Magnetization steps of spins 1 on a hexagonal prism

All 12 sites have spin s = 1. H = Σ J Sᵢ·Sⱼ over 18 bonds:
J = 1 on the path 1–2–…–6, the path 7–8–…–12, 1–6, 1–7, 2–8, 3–9, 4–10, 5–11, 6–12, 7–12
Bound the lowest energy E(S) of each total spin. With M the total Sᶻ, which M are provably the ground state's in H − hM?

Bounds on E(S) are rounded outwards (lower ones down, upper ones up). Gaps, steps and percentages come from the printed numbers.

The polarized state has E(12) = 18×1 = 18. A magnon Σ uᵢS⁻ᵢ lowers this by ε if εuᵢ = Σⱼ J sⱼ(uᵢ − uⱼ). Here Σⱼ J sⱼ is 3 on every site, which leads to ε(ε − 1)²(ε − 2)(ε − 3)⁴(ε − 4)(ε − 5)²(ε − 6) = 0. The largest ε is 6. With each spin split into 2s spins 1/2, magnons are bosons whose hard cores and SᶻSᶻ repulsion (J > 0) only raise the energy, so E(12 − k) ≥ 18 − 6k, and ε is the saturation field. A mode with this ε has u = 1 on {1,3,5,8,10,12} and −1 on {2,4,6,7,9,11}.

For S = 4, split H − 3M into solvable pieces and their symmetry images, whose minima add up to a lower bound. S(A) sums the spins on the sites A, and a ⊗ b → c gives the sizes of two spins and of their sum. M′ is a piece's own M:
  0.5 S₁·S₂ − 0.5M′ is least at 1 ⊗ 1 → 0: 0.5×(−2) − 0.5×0 = −1 [12 images]
  0.5 S(1,8)·S(2,7) − M′ is least at 2 ⊗ 2 → 1: 0.5×(−5) − 1×1 = −3.5 [6 images]
Bonds in several pieces get their full J: 2×0.5 = 1 on 1–2, 1–7 (and bonds equivalent by symmetry). The pieces' fields total 2×1 + 2×0.5 = 3 on every site. The sum is −12×1 − 6×3.5 = −33, so at M = S, E(S) ≥ −33 + 3S.

A moment bound minimizes ⟨H⟩ requiring only ⟨O†O⟩ ≥ 0 for spin polynomials O of a given degree (at degree 3, scalars and vectors on connected sites), and that S² acts as S(S+1) in the moments used. From degree 2 it also uses two facts about a sector's lowest state: ⟨[H, Sᵢ·Sⱼ×Sₖ]⟩ = 0, and ⟨[O, [H, O]]⟩ ≥ 0 for O = Σ c Sᵢ·Sⱼ. At S = 4 the sizes are 7 (<0.1 s), 135 (0.2 s) and 553 (0.8 s) moments. Certified bounds on E(S), with the pieces retuned for each S:
S | multiplets | magnons ≥ | pieces ≥ | degree 1 ≥ | degree 2 ≥ | degree 3 ≥ | trial ≤
11 | 11 | 12.000 | 12.000 | −3.001 | 11.766 | 11.999 | 12.000
10 | 66 | 6.000 | 6.000 | −8.501 | 6.037 | 6.317 | 6.370
9 | 274 | 0.000 | 0.000 | −13.501 | 0.810 | 1.114 | 1.198
8 | 869 | −6.000 | −5.000 | −18.001 | −3.912 | −3.604 | −3.503
7 | 2211 | −12.000 | −10.000 | −22.001 | −8.124 | −7.831 | −7.719
6 | 4642 | −18.000 | −15.000 | −25.501 | −11.823 | −11.558 | −11.442
5 | 8162 | −24.000 | −18.000 | −28.501 | −15.005 | −14.777 | −14.663
4 | 12,078 | −30.000 | −21.000 | −31.001 | −17.667 | −17.480 | −17.370
3 | 14,938 | −36.000 | −24.000 | −33.001 | −19.803 | −19.655 | −19.555
2 | 15,026 | −42.000 | −24.000 | −34.501 | −21.408 | −21.288 | −21.206
1 | 11,298 | −48.000 | −24.000 | −35.501 | −22.475 | −22.371 | −22.312
0 | 4213 | −54.000 | −24.000 | −36.001 | −23.005 | −22.895 | −22.868

Relative to the spectrum's width, about 18 + 22.868 = 40.868, the worst gaps to the trial energies are 76% for magnons (at S = 0), 11% for pieces (at S = 3), 37% for degree 1 (at S = 11), 1.0% for degree 2 (at S = 8) and 0.28% for degree 3 (at S = 6).

M = S is lowest wherever its trial energy − hS is below the lower bound − hS′ of every other spin S′. That proves these steps below saturation:
  M = 0 between h = 0 and −22.371 + 22.868 = 0.497
  M = 1 between h = −22.312 + 22.895 = 0.583 and −21.288 + 22.312 = 1.024
  M = 2 between h = −21.206 + 22.371 = 1.165 and −19.655 + 21.206 = 1.551
  M = 3 between h = −19.555 + 21.288 = 1.733 and −17.48 + 19.555 = 2.075
  M = 4 between h = −17.37 + 19.655 = 2.285 and −14.777 + 17.37 = 2.593
  M = 5 between h = −14.663 + 17.48 = 2.817 and −11.558 + 14.663 = 3.105
  M = 6 between h = −11.442 + 14.777 = 3.335 and −7.831 + 11.442 = 3.611
  M = 7 between h = −7.719 + 11.558 = 3.839 and −3.604 + 7.719 = 4.115
  M = 8 between h = −3.503 + 7.831 = 4.328 and 1.114 + 3.503 = 4.617
  M = 9 between h = 1.198 + 3.604 = 4.802 and 6.317 − 1.198 = 5.119
  M = 10 between h = 6.37 − 1.114 = 5.256 and 12 − 6.37 = 5.63
  M = 11 between h = 12 − 6.317 = 5.683 and 18 − 12 = 6
The widest of these, at M = 0, spans 8.3% of the saturation field. The graph is bipartite, so Lieb–Mattis gives S = 0 at h = 0 without any numerics.